Temple and Schur bounds for Cr₂Ni₂ as a butterfly

Sites 1, 2 are Cr³⁺ (s = 3/2); sites 3, 4 are Ni²⁺ (s = 1). H = Σ J Sᵢ·Sⱼ over 5 bonds (model values, cm⁻¹):
J = 20 on 1–2
J = 9 on 1–4
J = 8 on 1–3, 2–3, 2–4
Bound E(S), the lowest energy of total spin S, and find the ground state's spin.

Bounds are rounded outwards (lower ones down, upper ones up), and the squared elements w and the terms of Schur's sum are rounded up. Errors and differences come from the printed numbers.

With S(…) summing spins, H is H₀ = 20 S₁·S₂ + 8 S(1,2)·S(3,4) plus V = S₁·S₄. If S(1,2) and S(3,4) have spins a and b, H₀ has Kambe's levels ε = 6 a(a+1) − 4 b(b+1) + 4 S(S+1) − 75. Also S₁·S₄ ≥ −1×(3/2 + 1) = −2.5.

By Weyl, a sector's nth level is at least its nth ε − 2.5; ρ is this bound for n = 2. Its first Kambe state has ⟨H⟩ = η ≥ E, where each bond of V adds J × projection factors × the dot product of the groups it joins. V's squared elements w to other states follow from 6j symbols, and only nonzero ones are listed. Temple gives E ≥ η − Σw/(ρ − η) if η < ρ. The Schur complement gives E ≥ L if L < ρ and Σ w/(ε − 2.5 − L) ≤ η − L.

S = 1, 7 multiplets: (a, b) = (1, 2) at ε = −79, (0, 1) at −75, (1, 1) at −63, (1, 0) at −55, …
  η = −79 + 1×(1/2)×(1/2)×(−3) = −79.75, and ρ = −77.5.
  To (0, 1) at −75: w < 1.0417
  To (1, 1) at −63: w < 0.10417
  To (2, 2) at −55: w = 9/20 = 0.45
  To (2, 1) at −39: w < 0.016667
  Temple: E ≥ −79.75 − 1.612537/2.25 ≥ −80.467.
  Schur: L = −80.168 works, as 1.0417/2.668 + 0.10417/14.668 + 0.45/22.668 + 0.016667/38.668 ≤ 0.39045 + 0.00711 + 0.01986 + 0.00044 = 0.41786 ≤ 0.418.

S = 0, 3 multiplets: (a, b) = (0, 0) at ε = −75, (1, 1) at −71, (2, 2) at −63.
  η = −75 + 0 = −75, and ρ = −73.5.
  To (1, 1) at −71: w = 5/2 = 2.5
  Temple: E ≥ −75 − 2.5/1.5 ≥ −76.667.
  Schur: L = −76.001 works, as 2.5/2.501 ≤ 0.9997 ≤ 1.001.

S = 2, 8 multiplets: (a, b) = (0, 2) at ε = −75, (1, 2) at −63, (1, 1) at −47, (2, 2) at −39, …
  η = −75 + 0 = −75, and ρ = −65.5.
  To (1, 2) at −63: w = 15/8 = 1.875
  To (1, 1) at −47: w = 5/8 = 0.625
  Temple: E ≥ −75 − 2.5/9.5 ≥ −75.264.
  Schur: L = −75.218 works, as 1.875/9.718 + 0.625/25.718 ≤ 0.193 + 0.0244 = 0.2174 ≤ 0.218.

Diagonalization certifies −79.981119 ≤ E(1) ≤ −79.981118. Errors from that upper end, relative to η − E ≈ −79.75 + 79.981118 = 0.231118, with Schur and Ritz keeping the lowest Kambe states exactly:
  Weyl: ≥ −81.5 (657%)
  Temple: ≥ −80.467 (210%)
  1 state: ≥ −80.168 (81%), ≤ −79.75 (100%)
  2 states: ≥ −79.9829 (0.77%), ≤ −79.960 (9.1%)
  3 states: ≥ −79.9822 (0.47%), ≤ −79.961 (8.7%)
  5 states: ≥ −79.981146 (0.012%), ≤ −79.98055 (0.25%)
  6 states: ≥ −79.981119 (<0.01%), ≤ −79.981117 (<0.01%)
Second-order perturbation theory, −79.75 − 1.0417/4 − 0.10417/16 − 0.45/24 − 0.016667/40 ≈ −80.036, is too low by 24% of η − E.

For other spins Weyl gives E(3) ≥ −41.5 from (1, 2), E(4) ≥ 14.5 from (2, 2), E(5) ≥ 90.5 from (3, 2). So S = 1 is lowest, by between −76.001 + 79.981118 = 3.980118 and −75 + 79.981119 = 4.981119 cm⁻¹.